Proving Temple's hypothesis for ¹A′, ³A′ and ³A″ in BeHeH⁵⁺ (isosceles triangle with apex angle 120°, R = 0.6 bohr)

Two electrons move in the continuum around fixed nuclei: Be and He are each a distance R from H, at an angle of 120°, where R = 0.6. In atomic units Ĥ = h₁ + h₂ + 1/r₁₂, with h = −∇²/2 − 4/r_Be − 1/r_H − 2/r_He. Energies omit the nuclear repulsion, 2/0.6 + 4/0.6 + 8/1.0392 ≈ 17.698. The point group is Cs, with Be at (0.37, 0, 0), H at (−0.18, −0.24, 0) and He at (−0.66, 0.12, 0). In each of the sectors ¹A′ (totally symmetric), ³A′ and ³A″ (transforming like z), the levels are E₀ ≤ E₁ ≤ …, with each multiplet counted once. How much repulsion must a bound on E₁ keep for Temple's inequality to bound E₀?

Bounds are rounded outwards (lower ones and ρ down, upper ones up). Gaps and widths come from the printed numbers, and the gaps are rounded up.

For a normalized ψ of K symmetrized correlated Gaussians, λ = ⟨Ĥ⟩ is an upper bound and r = (Ĥ − λ)ψ is the residual. If λ < ρ ≤ E₁, then (Ĥ − E₀)(Ĥ − ρ) ≥ 0, which gives Temple's E₀ ≥ λ − ‖r‖²/(ρ − λ). Even with half its kinetic energy, h is certified to stay above −21. So with T the electrons' kinetic energy and any s > 0, Ĥ + c ≥ (T + s)/2 for c = 42 + s/2. Dividing the product by Ĥ + c discounts the residual's short wavelengths, and gives the weighted bound E₀ ≥ λ − μ(ρ + c)/(ρ − λ) for a certified μ ≥ 2⟨r|(T + s)⁻¹|r⟩. Both norms are rounded up far enough to cover the rounding of λ.

The states of h below −1.17 are counted by the eigenvalues above 1 of its Birman–Schwinger kernel. Expanding that in 1950 Sturmians, with a bound on the rest, shows that eigenvalue number 31 is at most 0.968, so there are only 30: 20×a′ + 10×a″. Gaussian orbitals |i⟩ approximate those, and 4×a′ + 2×a″ more, marked °, allow for correlation. Bounds on their residuals prove h ≥ Σ eᵢ|i⟩⟨i| − 1.17(1 − P), where P projects on all 36. These are the main ones used below, with their radius about the centre of charge, their mean inverse distance from each kind of centre (which shows where they sit) and their e:

orbital | √⟨r²⟩ | ⟨1/r_Be⟩ | ⟨1/r_H⟩ | ⟨1/r_He⟩ | e
1a′ | 0.527 | 3.91 | 1.83 | 1.07 | −11.734
2a′ | 0.799 | 1.44 | 1.80 | 2.31 | −7.002
3a′ | 1.01 | 1.24 | 1.36 | 1.02 | −4.811
1a″ | 1.04 | 1.22 | 1.16 | 0.95 | −4.660
4a′ | 1.4 | 1.15 | 0.91 | 0.68 | −3.963
5a′ | 1.3 | 1.05 | 1.01 | 1.17 | −3.252
6a′ | 1.8 | 0.71 | 0.76 | 0.83 | −2.833
2a″ | 1.6 | 0.78 | 0.77 | 0.81 | −2.769
3a″ | 1.8 | 0.67 | 0.69 | 0.63 | −2.486
9a′ | 2.3 | 0.62 | 0.65 | 0.54 | −2.316
4a″ | 2.3 | 0.61 | 0.59 | 0.52 | −2.272
11a′ | 2.8 | 0.53 | 0.52 | 0.58 | −1.736
6a″ | 3.2 | 0.43 | 0.43 | 0.44 | −1.543
19a′ | 3.9 | 0.37 | 0.38 | 0.34 | −1.357
21a′° | 1.5 | 2.11 | 1.53 | 2.00 | −0.691
11a″° | 1.7 | 1.30 | 1.25 | 1.22 | −0.384
23a′° | 1.8 | 1.56 | 1.62 | 0.99 | −0.096

Without repulsion a configuration has its bare energy, the sum of its e. A state with an electron outside P is only known to lie above −11.734 − 1.17 = −12.904, a ceiling on every bound from these orbitals. Bazley's projection restores part of the repulsion: by Cauchy–Schwarz, 1/r₁₂ is at least the operator that is (Q r₁₂ Q)⁻¹ on a set Q of configurations and 0 elsewhere, so that replacement lowers every level. A bound is set either by an eigenvalue of the matrix inside Q or by something left outside. Q starts from the lowest two configurations. Each later step adds the lowest one outside if that holds the bound down, and otherwise the one that gains most at that step. The first few give a certificate: with their bare energies D on a diagonal and a rounded matrix M ≥ Q r₁₂ Q, completing squares in D + M⁻¹ − x leaves as many negative ones as there are eigenvalues below x. That is done with the exact M⁻¹ and shown rounded, without terms under 0.0005, and rounding M and x can leave it a little below the table's row for the same configurations. The conclusions use each table's last row, and not these short certificates. Each table also shows how far below λ the two bounds on E₀ fall with that ρ, rounded up.

¹A′ has 24·25/2 (a′⊗a′) + 12·13/2 (a″⊗a″) = 378 configurations. With K = 256 (30 s), λ = −21.1462271, ‖r‖² = 1.05, s = 10, c = 47 and μ = 7.24×10⁻⁶.

added to Q | its bare energy | ρ set by | ρ | ρ − λ | Temple gap | weighted gap
nothing |  | 1a′ 2a′ | −18.736 | 2.4102271 | 0.436 | 0.0000850
(1a′)² | −11.734 − 11.734 = −23.468 | 1a′ 2a′ | −18.736 | 2.4102271 | 0.436 | 0.0000850
1a′ 2a′ | −11.734 − 7.002 = −18.736 | Q's matrix | −17.609 | 3.5372271 | 0.297 | 0.0000602
1a′ 5a′ | −11.734 − 3.252 = −14.986 | Q's matrix | −17.575 | 3.5712271 | 0.295 | 0.0000597
1a′ 21a′° | −11.734 − 0.691 = −12.425 | Q's matrix | −17.559 | 3.5872271 | 0.293 | 0.0000595
1a′ 11a′ | −11.734 − 1.736 = −13.470 | Q's matrix | −17.539 | 3.6072271 | 0.292 | 0.0000592
1a′ 6a′ | −11.734 − 2.833 = −14.567 | Q's matrix | −17.521 | 3.6252271 | 0.290 | 0.0000589
all 378 |  | Q's matrix | −17.446 | 3.7002271 | 0.284 | 0.0000579

Dropping the repulsion already gives ρ > λ. For the first three, with x = −17.576:

rows of M | rows of M⁻¹, to four decimals | diagonal of D + M⁻¹ − x
0.556  −0.128  −0.035 | 1.8678  0.2764  0.0886 | −4.0242
−0.128  0.930  −0.203 | 0.2764  1.1521  0.1776 | −0.0079
−0.035  −0.203  1.371 | 0.0886  0.1776  0.7580 | 3.3480

The quadratic form is about −4.024(v₁ − 0.069v₂ − 0.022v₃)² + 3.350(v₃ + 0.055v₂)² + 0.0010v₂². Outside Q nothing is below 1a′ 3a′ at −16.545, so E₁ ≥ −17.576, against the table's −17.575.

³A′ has 24·23/2 (a′⊗a′) + 12·11/2 (a″⊗a″) = 342 configurations. With K = 256 (30 s), λ = −17.660339, ‖r‖² = 0.894, s = 10, c = 47 and μ = 1.61×10⁻⁵.

added to Q | its bare energy | ρ set by | ρ | ρ − λ | Temple gap | weighted gap
nothing |  | 1a′ 3a′ | −16.545 | 1.115339 | 0.802 | 0.000440
1a′ 2a′ | −11.734 − 7.002 = −18.736 | 1a′ 3a′ | −16.545 | 1.115339 | 0.802 | 0.000440
1a′ 3a′ | −11.734 − 4.811 = −16.545 | 1a′ 4a′ | −15.697 | 1.963339 | 0.456 | 0.000257
1a′ 4a′ | −11.734 − 3.963 = −15.697 | Q's matrix | −15.622 | 2.038339 | 0.439 | 0.000248
1a′ 9a′ | −11.734 − 2.316 = −14.050 | Q's matrix | −15.601 | 2.059339 | 0.435 | 0.000246
1a′ 23a′° | −11.734 − 0.096 = −11.830 | Q's matrix | −15.590 | 2.070339 | 0.432 | 0.000245
1a′ 19a′ | −11.734 − 1.357 = −13.091 | Q's matrix | −15.577 | 2.083339 | 0.430 | 0.000243
all 342 |  | Q's matrix | −15.524 | 2.136339 | 0.419 | 0.000238

Dropping the repulsion already gives ρ > λ. For the first three, with x = −15.624:

rows of M | rows of M⁻¹, to four decimals | diagonal of D + M⁻¹ − x
1.061  −0.032  −0.075 | 0.9472  0.0277  0.0545 | −2.1648
−0.032  1.086  0.005 | 0.0277  0.9216  −0.0019 | 0.0006
−0.075  0.005  1.301 | 0.0545  −0.0019  0.7718 | 0.6988

The quadratic form is about −2.165(v₁ − 0.013v₂ − 0.025v₃)² + 0.700(v₃ − 0.002v₂)² + 0.0010v₂². Outside Q nothing is below 1a′ 5a′ at −14.986, so E₁ ≥ −15.624, against the table's −15.622.

³A″ has 24·12 (a′⊗a″) = 288 configurations. With K = 256 (50 s), λ = −15.348854, ‖r‖² = 1.39, s = 10, c = 47 and μ = 3.11×10⁻⁵.

added to Q | its bare energy | ρ set by | ρ | ρ − λ | Temple gap | weighted gap
nothing |  | 1a′ 2a″ | −14.503 | 0.845854 | 1.65 | 0.001195
1a′ 1a″ | −11.734 − 4.660 = −16.394 | 1a′ 2a″ | −14.503 | 0.845854 | 1.65 | 0.001195
1a′ 2a″ | −11.734 − 2.769 = −14.503 | 1a′ 3a″ | −14.220 | 1.128854 | 1.24 | 0.000904
1a′ 3a″ | −11.734 − 2.486 = −14.220 | 1a′ 4a″ | −14.006 | 1.342854 | 1.04 | 0.000765
1a′ 4a″ | −11.734 − 2.272 = −14.006 | Q's matrix | −13.871 | 1.477854 | 0.941 | 0.000698
1a′ 6a″ | −11.734 − 1.543 = −13.277 | Q's matrix | −13.854 | 1.494854 | 0.930 | 0.000690
1a′ 11a″° | −11.734 − 0.384 = −12.118 | Q's matrix | −13.834 | 1.514854 | 0.918 | 0.000681
all 288 |  | Q's matrix | −13.817 | 1.531854 | 0.908 | 0.000674

Dropping the repulsion already gives ρ > λ. For the first three, with x = −13.871:

rows of M | rows of M⁻¹, to four decimals | diagonal of D + M⁻¹ − x
1.100  −0.131  0.004 | 0.9180  0.0749  −0.0018 | −1.6050
−0.131  1.605  −0.007 | 0.0749  0.6292  0.0024 | −0.0028
0.004  −0.007  1.740 | −0.0018  0.0024  0.5747 | 0.2257

The quadratic form is about −1.605(v₁ − 0.047v₂ + 0.001v₃)² + 0.226(v₃ + 0.010v₂)² + 0.0007v₂². Outside Q nothing is below 1a′ 4a″ at −14.006, so E₁ ≥ −14.006.

Below, E₀ is enclosed by λ and the smallest gap. Separate Ritz calculations bound E₁ from above. The width of E₀'s enclosure is given relative to the ionization energy (the ion's ground energy, from a separate trial function, less this level's upper bound: −11.719 + 21.146 = 9.427 for ¹A′, −11.719 + 17.660 = 5.941 for ³A′, −11.719 + 15.348 = 3.629 for ³A″).

sector | leading configurations of E₀ → E₁ (uncertified) | E₀ | width | E₁ | E₁ − E₀
¹A′ | (1a′)² (97%) → 1a′ 2a′ (96%) | [−21.1462850, −21.1462271] | 0.00061% | [−17.446, −17.285] | [3.700, 3.862]
³A′ | 1a′ 2a′ (over 99%) → 1a′ 3a′ (98%) | [−17.660577, −17.660339] | 0.0040% | [−15.524, −15.480] | [2.136, 2.181]
³A″ | 1a′ 1a″ (98%) → 1a′ 2a″ (96%) | [−15.349528, −15.348854] | 0.019% | [−13.817, −13.775] | [1.531, 1.575]

The second Ritz value of ψ's Gaussians, −15.313 in ³A′ and −13.749 in ³A″, is above E₁ and would be a false ρ. The lowest triplet is ³A′, as the same methods give ³A″ ≥ −15.349528.